Electrons at fillings 1/9, 1/3 and 3/7 of a Landau level that is 90% n = 1 and 10% n = 0, near a weaker dielectric

Spin-polarized electrons on the infinite plane are confined to a Landau level that is 90% n = 1 and 10% n = 0, with ν particles per flux quantum. Lengths are in magnetic lengths ℓ, and energies in e²/ℓ. A half-space with 0.25 times the host's permittivity begins at distance 1.5, which gives each unit charge an image 0.6. The pair potential is v(r) = 1/r + 0.6/√(r² + 9), with transform v̂(k) = 2π(1 + 0.6 exp(−3k))/k. The level's form factor is F = 1 − (9/20)x, with x = k². We bound ε, the least interaction energy per particle less the uniform mean field, in this projected model.

Bounds are rounded outwards: lower ones and their terms down, and upper ones (the trial states' energies) up. Gaps and percentages come from the printed numbers.

The guiding centres Rⱼ have a structure factor s = ⟨|Σⱼ exp(ik·Rⱼ)|²⟩/N ≥ 0, averaged over angles and without the mean density's peak. Write x = k² and [f] = ∫s f exp(−x/2) dx. A particle has on average aₘ = 2ν − 2(−1)ᵐ + [Lₘ] ≥ 0 partners of relative angular momentum m, with Laguerre's Lₘ(x). The statistics make aₘ = 0 for even m. With U = (1 − (9/20)x)² v̂/(4π), ε = ε₀ + [U]/2, where ε₀ = −½∫U exp(−x/2) dx = −0.52438, rounded down. Since s ≥ 0, any W ≤ U has [W] ≤ [U]. A certificate is a W whose moment the constraints bound from below. Interval arithmetic proves each inequality for all x > 0.

Those are the pair constraints. For three-fermion operators O, ⟨O†O + OO†⟩ ≥ 0 gives matrix conditions on the same unknowns. T2 is for a pair with odd m and a hole with angular momentum j about it, up to some m + j. Its diagonal is aₘ/4 + [ψ] ≥ 1, where ψ = 2(i!/(i + l)!) xˡ Lᵢ⁽ˡ⁾(x)² exp(−x/2), i = min(m, j) and l = |m − j|. T1 is for three particles, up to some total angular momentum, and starts with 3a₁ + a₃ ≥ 16 − 16/(3ν).

ν = 1/9.
W = 0.281L₀ + 0.14L₁ + 0.153L₂ + 0.053L₃ + 0.02L₄ + 0.008L₅ = 0.655 − 0.725x + 0.512x²/2 − 0.213x³/6 + 0.06x⁴/24 − 0.008x⁵/120 ≤ U

x | 0.5 | 1.1 | 2 | 4.9 | 7 | 12.9
U | 0.4553 | 0.1247 | 0.0036 | 0.3282 | 0.8738 | 3.214
W | 0.3522 | 0.1236 | −0.0171 | 0.3254 | 0.8295 | 3.111

So [W] = 0.506 − 1.31ν + 0.14a₁ + 0.053a₃ + 0.008a₅, and ε ≥ −0.52438 + 0.18022 = −0.34416.

ν = 1/3. Use T2 for m = 1 and j = 2, with ψ = x(2 − x)² exp(−x/2). The optimum with pair constraints alone violates it, with a₁/4 + [ψ] = 0.767.
W = 0.1036L₀ + 0.0279L₁ + 0.0719L₂ + 0.0056L₃ + 0.0244ψ = 0.209 − 0.1885x + 0.0887x²/2 − 0.0056x³/6 + 0.0244ψ ≤ U

x | 0.5 | 1 | 2.4 | 4 | 5.7 | 12.5
U | 0.4553 | 0.1558 | 0.0021 | 0.1602 | 0.5132 | 3.025
W | 0.1471 | 0.0787 | 0.0020 | 0.1577 | 0.5128 | 3.024

So [W] = 0.3084 − 0.418ν + 0.0218a₁ + 0.0056a₃ + 0.0244(a₁/4 + [ψ] − 1), and ε ≥ −0.52438 + 0.08453 = −0.43985.

ν = 3/7. Use T2 for m = 1 and j = 2, with ψ = x(2 − x)² exp(−x/2). The optimum with pair constraints alone violates it, with a₁/4 + [ψ] = 0.719.
W = 0.113L₀ + 0.03075L₁ + 0.078L₂ + 0.009L₃ + 0.015ψ = 0.23075 − 0.21375x + 0.105x²/2 − 0.009x³/6 + 0.015ψ ≤ U

x | 0.5 | 1 | 2.3 | 4 | 7.5 | 10 | 15
U | 0.4553 | 0.1558 | 0.0004 | 0.1602 | 1.030 | 1.937 | 4.268
W | 0.1500 | 0.0771 | −0.0004 | 0.1522 | 1.028 | 1.908 | 3.796

So [W] ≥ 0.15171 + 0.015(a₁/4 + [ψ] − 1) + 0.009(3a₁ + a₃ − 32/9), and ε ≥ −0.52438 + 0.07585 = −0.44853.

Upper bounds come from Hartree–Fock states. Uniform occupation gives νε₀, and each density wave adds its direct energy less its exchange.

State | ν = 1/9 | ν = 1/3 | ν = 3/7
uniform occupation | −0.0582 | −0.1747 | −0.2247
stripes | −0.2653 (period 6.7) | −0.3752 (period 4.9) | −0.4005 (period 4.8)
triangular Wigner crystal | −0.3137 | −0.3988 | −0.4106
triangular crystal of 2-particle bubbles | −0.1902 | −0.3824 | −0.4104
triangular crystal of 3-particle bubbles | – | −0.3425 | −0.3914

Optimized lower bounds follow, first from the pair constraints up to a given m, and last with one group of them left out.

Constraints | ν = 1/9 | ν = 1/3 | ν = 3/7 | Time
s ≥ 0 alone | −0.5244 | −0.5244 | −0.5244 | –
m ≤ 1 | −0.5244 | −0.5244 | −0.5244 | 0.05 s
m ≤ 3 | −0.3695 | −0.4434 | −0.4577 | 0.08 s
m ≤ 5 | −0.3419 | −0.4434 | −0.4556 | 0.06 s
m ≤ 7 | −0.3308 | −0.4434 | −0.4556 | 0.1 s
m ≤ 11 | −0.3236 | −0.4418 | −0.4540 | 0.09 s
m ≤ 15 | −0.3226 | −0.4411 | −0.4537 | 0.1 s
m ≤ 19 | −0.3226 | −0.4411 | −0.4537 | 0.1 s
pairs and T1 to 15 | −0.3226 | −0.4411 | −0.4448 | 0.2 s
pairs and T2 to 4 | −0.3226 | −0.4377 | −0.4511 | 0.1 s
pairs and T2 to 10 | −0.3226 | −0.4280 | −0.4420 | 0.4 s
pairs and T1 to 15 and T2 to 16 | −0.3225 | −0.4253 | −0.4396 | 1.6 s
m ≤ 19 without the statistics' zeros | −0.3226 | −0.4428 | −0.4573 | –
m ≤ 19 without aₘ ≥ 0 | −0.4144 | −0.4419 | −0.4537 | –

With gaps relative to the best trial state's gain over uniform occupation:
At ν = 1/9, −0.3225 ≤ ε ≤ −0.3137 (3.4%); T1 and T2 close 1.1% of the gap that pairs leave.
At ν = 1/3, −0.4253 ≤ ε ≤ −0.3988 (12%); T1 and T2 close 37% of the gap that pairs leave.
At ν = 3/7, −0.4396 ≤ ε ≤ −0.4106 (16%); T1 and T2 close 33% of the gap that pairs leave.

The first amplitudes at the relaxations' optima are uncertified, and 0 means under 0.0005.

m | 1 | 3 | 5 | 7
pseudopotential Vₘ | 0.583 | 0.432 | 0.338 | 0.289
ν = 1/9: aₘ with pair constraints | 0 | 0 | 0 | 0
with T1 and T2 | 0 | 0 | 0 | 0
in the best trial state | 0 | 0.0007 | 0.01 | 0.06
ν = 1/3: aₘ with pair constraints | 0.12 | 0 | 5.10 | 1.19
with T1 and T2 | 0.03 | 1.37 | 2.43 | 1.29
in the best trial state | 0.28 | 1.40 | 2.08 | 1.52
ν = 3/7: aₘ with pair constraints | 0.80 | 0.19 | 5.15 | 1.66
with T1 and T2 | 0.62 | 1.69 | 2.66 | 1.68
in the best trial state | 0.74 | 2.21 | 2.08 | 1.27